Barta bounds for the 5dσ level of NaH¹¹⁺ at R = 2

An electron in ℝ³ has H = −½Δ − 11/r_A − 1/r_B in atomic units, with A and B fixed 2 apart. With ξ = (r_A+r_B)/2 and η = (r_B−r_A)/2, 5dσ is f(ξ)g(η), where f has 2 nodes and g has 2 nodes. We enclose its energy E without any integral.

Bounds are rounded outwards (lower ones down, upper ones up). Gaps come from the printed bounds.

For E = −(1/2)p², 2r_Ar_B(H−E) acts on fg as the sum of
X = −(ξ²−1)∂² − 2ξ∂ + p²(ξ²−1) − 24ξ and Y = −(1−η²)∂² + 2η∂ + p²(1−η²) − 20η.
X's third eigenvalue α and Y's third β grow with p and cancel at 5dσ, so α + β ≥ 0 at some p proves E ≥ −(1/2)p². Barta's inequality, applied between the nodes, keeps them within the ranges of Xf/f and Yg/g for trial functions with the right numbers of nodes. These ratios have poles unless Xf and Yg vanish at the nodes.

From below, take p = 2.366, t = (ξ−1)/(ξ+1) in [0,1), and f = (ξ+1)^(4.072) e^(−2.366ξ)h(t). Then Xf/f has the term (4.732×5.072 − 24)ξ ≥ 0.000704, and the rest is −23.3407 − 16.5812t − [t(1−t)²h″ + (1 − 3.32t − 7.144t²)h′]/h. Put h = (t−0.105)(t−0.3703)exp(∫v dt) with v ≈ 0.3721 − 0.0660t, which makes Xf vanish at 0.105 and 0.3703. That makes the rest
−11.4884 − 0.2836t + 0.6794t² − 0.3825t³ + 0.0578t⁴ − 0.0044t⁵,
whose turning and end values are −11.4884 at t = 0, −11.5227 at 0.26 and −11.4217 at 1. Adding the ξ term's 0.000704, α ≥ −11.523.
Put g = (η−0.484)(η−0.909)exp(∫v dη) with v = ℓ + (η−0.484)(η−0.909)(0.197), where ℓ ≈ 3.1050 − 0.2479η has the least degree that makes Yg vanish at 0.484 and 0.909. Then Yg/g = 5.5980 − 20η − 5.5980η² − (1−η²)(9.6644 − 2.9402η + 1.5303η² − 0.2058η³ + 0.0388η⁴) + 2η(3.1917 − 0.5223η + 0.197η²) − (−15.6651 − 10.9413η + 1.5405η² − 0.788η³), the last bracket coming from differentiating the factor (η−0.484)(η−0.909). That is
11.5987 + 0.2648η − 0.0490η² − 1.5524η³ + 1.4915η⁴ − 0.2058η⁵ + 0.0388η⁶,
whose turning and end values are 14.5734 at η = −1, 11.5582 at −0.22, 11.6438 at 0.28, 11.5366 at 0.83 and 11.5867 at 1. So β ≥ 11.536, α + β ≥ 0.013, and E ≥ −(1/2)(2.366)² ≥ −2.799. Here and below, coefficients are shown rounded, but each step and value uses the exact ones.

From above, take p = 2.3, and f = (ξ+1)^(4.21) e^(−2.3ξ)h(t). Then Xf/f has the term (4.6×5.21 − 24)ξ ≤ −0.034, and the rest is −23.576 − 17.724t − [t(1−t)²h″ + (1 − 2.78t − 7.42t²)h′]/h. Put h = (t−0.115)(t−0.387)exp(∫v dt) with v ≈ 0.461 − 0.145t, which makes Xf vanish at 0.115 and 0.387. That makes the rest
−12.758 + 0.041t + 0.428t² − 0.853t³ + 0.176t⁴ − 0.021t⁵,
whose turning and end values are −12.758 at t = 0, −12.723 at 0.42 and −12.987 at 1. Adding the ξ term's −0.034, α ≤ −12.75.
Put g = (η−0.48)(η−0.91)exp(∫v dη) with v = ℓ + (η−0.48)(η−0.91)(0.78), where ℓ ≈ 2.928 + 0.044η has the least degree that makes Yg vanish at 0.48 and 0.91. Then Yg/g = 5.29 − 20η − 5.29η² − (1−η²)(9.645 − 5.241η + 6.181η² − 1.623η³ + 0.608η⁴) + 2η(3.269 − 1.040η + 0.78η²) − (−16.226 − 8.715η + 1.992η² − 3.12η³)
= 11.871 + 0.493η − 5.899η² + 1.062η³ + 5.573η⁴ − 1.623η⁵ + 0.608η⁶,
whose turning and end values are 12.220 at η = −1, 9.953 at −0.70, 11.881 at 0.04, 10.826 at 0.69 and 12.086 at 1. So β ≤ 12.23, α + β ≤ −0.52, and E ≤ −(1/2)(2.3)² ≤ −2.64.

At p = 2.366, α's floor −11.523 becomes −13.45 with the node 0.105 at 0.095, −31.21 with the node 0.105 at 0.115, −30.25 with the node 0.3703 at 0.3603 and −12.89 with the node 0.3703 at 0.3803. At p = 2.366, β's floor 11.536 becomes 7.47 with the node 0.484 at 0.434, −2.22 with the node 0.484 at 0.534, −52.24 with the node 0.909 at 0.859, −116.64 with the node 0.909 at 0.959 and 11.28 without the coefficient 0.197. Without (ξ+1)^(4.072), Xf/f would fall like −19.268ξ and give no bound.

Tuning p, the nodes and the polynomials in the two exponents, of the listed degrees in t and η, gives these bounds on E. It starts from a fit to the finite-difference results below. The slack is how far the floors lie under α and β at the true p.
degrees | lower | upper | gap/(−E) | slack under α, β | time
2, 2 | −2.82 | −2.59 | 8.3% | 0.01, 0.2 | 80 ms
2, 3 | −2.796 | −2.729 | 2.4% | 0.01, 0.09 | 80 ms
3, 4 | −2.789 | −2.768 | 0.75% | 0.0001, 0.04 | 90 ms
3, 5 | −2.7868 | −2.7787 | 0.29% | 0.0001, 0.01 | 90 ms
4, 6 | −2.7859 | −2.7827 | 0.11% | 3×10⁻⁵, 0.007 | 0.1 s
5, 8 | −2.78536 | −2.78479 | 0.020% | <10⁻⁶, 0.002 | 0.2 s
6, 10 | −2.78525 | −2.78512 | 0.0047% | <10⁻⁶, 0.0004 | 0.2 s

Finite differences, uncertified, give E ≈ −2.78520 and α = −β ≈ −11.62, with f vanishing at t ≈ 0.106 and 0.372 and g vanishing at η ≈ 0.485 and 0.909.